The ground-state spin of spins 5/2 on a pair of 5-rings joined by one bond

All 10 sites have spin s = 5/2. H = Σ J Sᵢ·Sⱼ over 11 bonds:
J = 1 on 1–2, 1–5, 1–6, 2–3, 3–4, 4–5, 6–7, 6–10, 7–8, 8–9, 9–10
Without diagonalizing, which total spin from 0 to 25 has the least energy E(S)? M is the total Sᶻ.

Bounds are rounded outwards (lower ones down, upper ones up). Differences and the percentage come from the printed bounds.

Lieb–Mattis fails on the loop 1–2–3–4–5–1, with its 5 antiferromagnetic bonds. A best collinear state turns 2, 4, 6, 8 down and frustrates 1–5, 9–10, for an energy −68.75 + 2×12.5 = −43.75 and |M| = 5. Others tie with it at |M| = 0.

S(A) sums the spins on the sites A, and a ⊗ b → c gives the sizes of two spins and of their sum. In a coupled state Sᵢ acts as gᵢS(A) (projection theorem), with g = 1 at first. Joining A to B adds the energy K times the product S(A)·S(B), where K = Σ J gᵢgⱼ over the bonds between them:
  Align S(2,4) to 5: g = 1/2.
  Align S(8,10) to 5: g = 1/2.
  S(2,4) with S₃, 5 ⊗ 5/2 → 5/2: product (8.75 − 30 − 8.75)/2 = −15, K = 2×1×(1/2) = 1, energy −15; g scales by (30 − 15)/8.75 = 12/7 and −5/7.
  S(2,3,4) with S₅, 5/2 ⊗ 5/2 → 2: product (6 − 8.75 − 8.75)/2 = −5.75, K = 1×(6/7) = 6/7, energy −69/14; g scales by 1/2 and 1/2.
  S(2,3,4,5) with S₆, 2 ⊗ 5/2 → 9/2: product (24.75 − 6 − 8.75)/2 = 5, K = 0, energy 0; g scales by (6 + 5)/24.75 = 4/9 and 5/9.
  S(8,10) with S₉, 5 ⊗ 5/2 → 5/2: product (8.75 − 30 − 8.75)/2 = −15, K = 2×1×(1/2) = 1, energy −15; g scales by (30 − 15)/8.75 = 12/7 and −5/7.
  S₇ with S(8,9,10), 5/2 ⊗ 5/2 → 2: product (6 − 8.75 − 8.75)/2 = −5.75, K = 1×(6/7) = 6/7, energy −69/14; g scales by 1/2 and 1/2.
  S₁ with S(7,8,9,10), 5/2 ⊗ 2 → 9/2: product (24.75 − 8.75 − 6)/2 = 5, K = 0, energy 0; g scales by (8.75 + 5)/24.75 = 5/9 and 4/9.
  S(1,7,8,9,10) with S(2…6), 9/2 ⊗ 9/2 → 0: product (0 − 24.75 − 24.75)/2 = −24.75, K = 2×1×(4/21)×(5/9) + 2×1×(2/9)×(5/9) + 1×(5/9)×(5/9) = 145/189, energy −1595/84.
So min E ≤ −2×15 − 2×69/14 − 1595/84 = −4943/84, with S = 0. A matrix-product state certifies E(0) ≤ −67.711. Any sector with a lower bound above that is out.

Split H − 5M into solvable pieces, whose minima add up to a lower bound. M′ is a piece's own M:
  S₁·S₂ − 2M′ is least at 5/2 ⊗ 5/2 → 1: −7.75 − 2×1 = −9.75; likewise S₁·S₅, S₆·S₇ and S₆·S₁₀
  S₁·S₆ − M′ is least at 5/2 ⊗ 5/2 → 0: −8.75 − 1×0 = −8.75
  S₂·S₃ − 3M′ is least at 5/2 ⊗ 5/2 → 2: −5.75 − 3×2 = −11.75; likewise S₄·S₅, S₇·S₈ and S₉·S₁₀
  S₃·S₄ − 2M′ is least at 5/2 ⊗ 5/2 → 1: −7.75 − 2×1 = −9.75; likewise S₈·S₉
The pieces' fields total 2×2 + 1 = 5 on 1, 6; 3 + 2 = 5 on 2, 3, 4, 5, 7, 8, 9, 10. The sum is −4×9.75 − 8.75 − 4×11.75 − 2×9.75 = −114.25, so at M = S, E(S) ≥ −114.25 + 5S. That reaches −67.711 at S ≈ 9.31, and excludes S ≥ 10.

A moment bound minimizes ⟨H⟩ requiring only ⟨O†O⟩ ≥ 0 for spin polynomials O of a given degree (at degree 3, scalars and vectors on connected sites), and that S² acts as S(S+1) in the moments used. Optimality adds two facts about a sector's lowest state: ⟨[H, Sᵢ·Sⱼ×Sₖ]⟩ = 0, and ⟨[O, [H, O]]⟩ ≥ 0 for O = Σ c Sᵢ·Sⱼ. Certified bounds on E(S) (costs are for S = 0), with a dash where one wasn't run:
S | multiplets | degree 1 (12 moments, <0.1 s) ≥ | degree 2 (197, 0.1 s) ≥ | + optimality (197, 0.2 s) ≥ | + degree 3 (479, 0.4 s) ≥ | trial ≤
0 | 70,146 | −79.539 | −68.203 | −68.160 | −67.951 | −67.711
1 | 204,050 | −79.177 | −67.863 | −67.825 | −67.598 | −67.329
2 | 319,725 | −78.451 | −67.174 | – | – | –
3 | 407,925 | −77.358 | −66.119 | – | – | –
4 | 463,155 | −75.893 | −64.681 | – | – | –
5 | 484,155 | −74.051 | −62.853 | – | – | –
6 | 473,670 | −71.827 | −60.622 | – | – | –
7 | 437,590 | −69.217 | −57.973 | – | – | –
8 | 383,670 | −66.215 | – | – | – | –
9 | 320,166 | −62.820 | – | – | – | –
The spins not listed are already excluded.

Degree 1 removes S = 8 and 9; degree 2 removes S = 2 to 7; optimality removes none; degree 3 removes S = 1. E(0) is enclosed to 0.24 (0.35% of 67.711). So the ground state has S = 0. The lowest level of another spin lies between −67.598 + 67.711 = 0.113 and −67.329 + 67.951 = 0.622 higher. In H − hM, no higher spin crosses before h = 0.113.

Uncertified, symmetrized ⟨Sᵢ·Sⱼ⟩ at S = 0 in the last relaxation (trial state in brackets), for one bond of each symmetry class: −5.81 (−5.57) on 1–2, −6.57 (−6.65) on 1–6, −6.47 (−6.90) on 2–3, −6.14 (−5.58) on 3–4.